A one-dimensional cluster A₂B₂ with contact forces

The real line holds two bosons A of mass 3 and two bosons B of mass 1. H = Σpᵢ²/2mᵢ + Σgᵢⱼδ(xᵢ − xⱼ) over six pairs (ħ = 1), where g(AA) = −4, g(AB) = −1 and g(BB) = −3. Is A₂B₂ stable, and where is the bottom E of its spectrum?

Decimal bounds, including those on the margin of stability, are rounded outwards (lower ones down, upper ones up). Percentages come from the printed bounds.

A pair of reduced mass μ has the cusp exp(−κ|x|), with κ = −μg: κ(AA) = 4 × 3/2 = 6, κ(AB) = 1 × 3/4 = 3/4 and κ(BB) = 3 × 1/2 = 3/2. So A₂ is bound at −½ × 6 × 4 = −12, AB is bound at −½ × 3/4 × 1 = −3/8 and B₂ is bound at −½ × 3/2 × 3 = −9/4.

Hall–Post: the internal kinetic energy is the sum of the pairs' relative ones with weights (mᵢ + mⱼ)/8, and each weight divides that pair's energy. That gives E ≥ −12/(3/4) − 4 × (3/8)/(1/2) − (9/4)/(1/4) = −28.

Barta: E is at least the least Hψ/ψ of any positive ψ. The product ψ of the six cusps cancels every δ, and decays in each gap at the rate a = Σκ of the pairs spanning it. With vᵢ = −∂ᵢ ln ψ/mᵢ, the four orderings up to reflection have
ordering | a | v | Hψ/ψ = −Σ½mv² | probability
AABB | 15/2, 3, 3 | −5/2, 3/2, 0, 3 | −75/8 − 27/8 − 9/2 = −69/4 | 60/109
ABAB | 15/2, 9, 3 | −5/2, −3/2, 2, 3 | −75/8 − 9/8 − 6 − 9/2 = −21 | 20/109
ABBA | 15/2, 9, 15/2 | −5/2, −3/2, 3/2, 5/2 | −75/8 − 9/8 − 9/8 − 75/8 = −21 | 4/109
BAAB | 3, 9, 3 | −3, −2, 2, 3 | −9/2 − 6 − 6 − 9/2 = −21 | 25/109
The least value, in ABAB, ABBA and BAAB, proves E ≥ −21. The probabilities go as 1/Πa, halved for ABBA and BAAB with no separate mirror image, and averaging gives E ≤ −2064/109 ≤ −18.9357.

The v need not be a gradient. Squaring ∂ᵢ + mᵢvᵢ proves E ≥ −max Σ½mv² whenever the separation speeds of two neighbours, before and after their exchange, add up to at least −2g: 8 for AA, 2 for AB and 6 for BB. The optimum rounds to this, with v reversed and negated in mirror images.
ordering | v | Σ½mv²
AABB | −2.64, 1.36, 0.4, 3.4 | 19.0888
ABAB | −2.45, −1.12, 1.84, 2.97 | 19.1198
ABBA | −2.37, −1.5, 1.5, 2.37 | 19.1007
BAAB | −2.67, −2, 2, 2.67 | 19.1289
In AABB, for instance, AA has 2 × 4 = 8, AB has −0.96 + 2.96 = 2 with ABAB and BB has 2 × 3 = 6. Hence E ≥ −19.1289.

For an upper bound, let the rate in a gap depend freely on the two groups that it separates: a = 7.6 for A–AB₂, 3 for B–A₂B, 3.5 for A₂–B₂ and 8.9 for AB–AB.
ordering | probability | v | Σ½mv² | contacts Σga
AABB | 0.5079 | −38/15, 41/30, 0.5, 3 | 17.05 | −30.4 − 3.5 − 9 = −42.9
ABAB | 0.1997 | −38/15, −1.3, 59/30, 3 | 20.77 | −7.6 − 8.9 − 3 = −19.5
ABBA | 0.0394 | −38/15, −1.3, 1.3, 38/15 | 20.94 | −7.6 − 26.7 − 7.6 = −41.9
BAAB | 0.2530 | −3, −59/30, 59/30, 3 | 20.60 | −3 − 35.6 − 3 = −41.6
The unrounded entries give E ≤ −19.0103, and sums of 3, 8 and 24 such functions, with identical particles told apart and then symmetrized, give −19.0305, −19.0534 and −19.0612 (0.93 s).

Against E ≤ −19.0612, relative gaps are 47% for Hall–Post, 10% for Barta and 0.24% for the unrounded v, whose bound is −19.1073 (9 ms). Uncertified, the optimum's multipliers (and the trial state) give probability 0.462 (0.486) to AABB, 0.287 (0.270) to BAAB and 0.208 (0.202) to ABAB, the trial state's three likeliest orderings, while ⟨δ⟩ is 6.14 (6.13) for AA, 1.95 (1.95) for AB and 1.95 (1.93) for BB.

The same bound on the fragments gives thresholds of −57/4 for A₂ + B₂, at least −13.5112 for B + A₂B, at least −3.7277 for A + AB₂ and −3/4 for AB + AB. So A₂B₂ is stable, by at least 4.8112 and at most 4.8573, against A₂ + B₂.